A one-dimensional mixture of four Bose gases and one Fermi gas with contact repulsion

Spinless particles fill an infinite line, with ħ = 1, total density 1 and pair potentials λc δ(x − x′). We bound the ground-state energy per particle, E, at λ = 0.02, 0.1, 1 and 10.

Species | Density | Mass | c with A | c with B | c with C | c with D | c with E
A (boson) | 0.3 | 1 | 5 | 5 | 5 | 0 | 1
B (boson) | 0.1 | 1 | 5 | 8 | 2 | 4 | 0
C (boson) | 0.1 | 1 | 5 | 2 | 6 | 2 | 2
D (boson) | 0.3 | 1 | 0 | 4 | 2 | 4 | 4
E (fermion) | 0.2 | 1 | 1 | 0 | 2 | 4 | –

Bounds on E and e(γ) are rounded outwards (lower ones down, upper ones up). Gaps come from the printed numbers.

A Lieb–Liniger gas of density n, inverse mass μ and coupling g has the energy density μn³e(γ)/2, with γ = g/(μn). Here e rises from γ at weak coupling to π²/3, and is enclosed from its integral equation, at the unrounded γ. The lowest state of any symmetry is bosonic, so this is a lower bound for any set of species that share μ and g. Split H into such pieces, where the μ's of those that hold a species add to at most its 1/mass, and the g's of those that hold a pair to at most its λc. The pieces' energies add to a lower bound. Like fermions never meet, so their coupling counts as ∞.

λ | Piece | n | μ | g | γ | e(γ) ≥ | Energy
0.02 | ABC | 0.5 | 0.35 | 0.04 | 0.229 | 0.1855 | 0.00406
0.02 | ACE | 0.6 | 0.037 | 0.02 | 0.901 | 0.5896 | 0.00236
0.02 | CDE | 0.6 | 0.037 | 0.02 | 0.901 | 0.5896 | 0.00236
0.02 | AC | 0.4 | 0.571 | 0.04 | 0.175 | 0.1460 | 0.00267
0.02 | BD | 0.4 | 0.58 | 0.06 | 0.259 | 0.2071 | 0.00384
0.02 | B | 0.1 | 0.07 | 0.06 | 8.57 | 2.198 | 0.00008
0.02 | E | 0.2 | 0.926 | ∞ | ∞ | 3.289 | 0.01218
So E ≥ 0.0275. Unused coupling: AB 0.06, BD 0.02, CD 0.02, DE 0.06.
0.1 | ABC | 0.5 | 0.48 | 0.2 | 0.833 | 0.5547 | 0.0166
0.1 | CDE | 0.6 | 0.37 | 0.2 | 0.901 | 0.5896 | 0.0236
0.1 | AB | 0.4 | 0.33 | 0.16 | 1.21 | 0.7388 | 0.0078
0.1 | AC | 0.4 | 0.07 | 0.035 | 1.25 | 0.7557 | 0.0017
0.1 | AE | 0.5 | 0.12 | 0.1 | 1.67 | 0.9283 | 0.0070
0.1 | DE | 0.5 | 0.3 | 0.2 | 1.33 | 0.7923 | 0.0149
0.1 | B | 0.1 | 0.19 | 0.44 | 23.2 | 2.791 | 0.0003
0.1 | C | 0.1 | 0.08 | 0.165 | 20.6 | 2.738 | 0.0001
0.1 | E | 0.2 | 0.21 | ∞ | ∞ | 3.289 | 0.0028
So E ≥ 0.074. Unused coupling: AA 0.005, AB 0.14, AC 0.265, BD 0.4.
1 | ABC | 0.5 | 0.49 | 2 | 8.16 | 2.161 | 0.0662
1 | CDE | 0.6 | 0.51 | 2 | 6.54 | 1.987 | 0.1094
1 | AB | 0.4 | 0.37 | 2 | 13.5 | 2.509 | 0.0297
1 | AE | 0.5 | 0.14 | 1 | 14.3 | 2.543 | 0.0223
1 | BD | 0.4 | 0.14 | 0.38 | 6.79 | 2.017 | 0.0090
1 | DE | 0.5 | 0.343 | 1.62 | 9.45 | 2.270 | 0.0487
1 | E | 0.2 | 0.007 | ∞ | ∞ | 3.289 | 0.0001
So E ≥ 0.285. Unused coupling: AB 1, AC 3, BB 3.62, BD 3.62, CC 2, DE 0.38.
10 | ABC | 0.5 | 0.14 | 11 | 157 | 3.207 | 0.0281
10 | ACE | 0.6 | 0.21 | 5.1 | 40.5 | 2.988 | 0.0678
10 | BCD | 0.5 | 0.053 | 4.3 | 162 | 3.210 | 0.0106
10 | CDE | 0.6 | 0.597 | 14.9 | 41.6 | 2.995 | 0.1931
10 | AB | 0.4 | 0.59 | 29 | 123 | 3.185 | 0.0601
10 | AE | 0.5 | 0.06 | 4.87 | 162 | 3.210 | 0.0120
10 | BD | 0.4 | 0.217 | 11 | 127 | 3.188 | 0.0221
10 | DE | 0.5 | 0.131 | 9.8 | 150 | 3.203 | 0.0262
10 | E | 0.2 | 0.002 | ∞ | ∞ | 3.289 | 0.00003
So E ≥ 0.420. Unused coupling: AA 0.03, AB 10, AC 33.9, AE 0.03, BB 24.7, BC 4.7, BD 24.7, CC 24.7, CD 0.8, DE 15.3.

From above, a group of species shares one Lieb–Liniger wavefunction, with μ averaged over its particles and g over its pairs. Groups that overlap are independent, and add the mean field λc n n′ for each two of their species. Separate domains divide the line; n is then the density inside one, and its energy is weighted by its share.

λ | Group | Domain (share) | n | μ | g | γ | e(γ) ≤ | Energy
0.02 | ABC | 1 (1) | 0.5 | 1 | 0.0984 | 0.197 | 0.1623 | 0.01014
0.02 | D | 1 (1) | 0.3 | 1 | 0.08 | 0.267 | 0.2129 | 0.00287
0.02 | E | 1 (1) | 0.2 | 1 | ∞ | ∞ | 3.290 | 0.01316
Mean field adds 0.01040, so E ≤ 0.0366.
0.1 | ABC | 1 (1) | 0.5 | 1 | 0.492 | 0.984 | 0.6314 | 0.0395
0.1 | D | 1 (1) | 0.3 | 1 | 0.4 | 1.33 | 0.7925 | 0.0107
0.1 | E | 1 (1) | 0.2 | 1 | ∞ | ∞ | 3.290 | 0.0132
Mean field adds 0.0520, so E ≤ 0.116.
1 | A | 1 (0.54) | 5/9 | 1 | 5 | 9.00 | 2.235 | 0.1035
1 | D | 1 (0.54) | 5/9 | 1 | 4 | 7.20 | 2.065 | 0.0956
1 | BC | 2 (0.46) | 10/23 | 1 | 4.5 | 10.4 | 2.335 | 0.0441
1 | E | 2 (0.46) | 10/23 | 1 | ∞ | ∞ | 3.290 | 0.0622
Mean field adds 0.0870, so E ≤ 0.393.
10 | A | 1 (0.55) | 6/11 | 1 | 50 | 91.7 | 3.151 | 0.1406
10 | D | 1 (0.55) | 6/11 | 1 | 40 | 73.3 | 3.118 | 0.1392
10 | B | 2 (0.31) | 10/31 | 1 | 80 | 248 | 3.238 | 0.0168
10 | E | 2 (0.31) | 20/31 | 1 | ∞ | ∞ | 3.290 | 0.1369
10 | C | 3 (0.14) | 5/7 | 1 | 60 | 84.0 | 3.139 | 0.0801
So E ≤ 0.514.

Method | λ = 0.02 | λ = 0.1 | λ = 1 | λ = 10
E ≥, pieces of one species (0.04 s per λ) | 0.0203 | 0.038 | 0.085 | 0.102
E ≥, pieces of up to two species (0.2 s) | 0.0251 | 0.063 | 0.220 | 0.304
E ≥, pieces of up to three species (0.2 s) | 0.0275 | 0.074 | 0.285 | 0.420
E ≥, pieces of up to four species (0.2 s) | 0.0275 | 0.074 | 0.285 | 0.420
E ≥, pieces of up to five species (0.2 s) | 0.0275 | 0.074 | 0.285 | 0.420
E ≤, all independent | 0.0372 | 0.123 | 0.926 | 8.503
E ≤, one group | 1.6450 | 1.645 | 1.645 | 1.645
E ≤, all apart | 0.1083 | 0.287 | 0.986 | 1.543
E ≤, best grouping | 0.0366 | 0.116 | 0.393 | 0.514
best gap/upper bound | 25% | 36% | 27% | 18%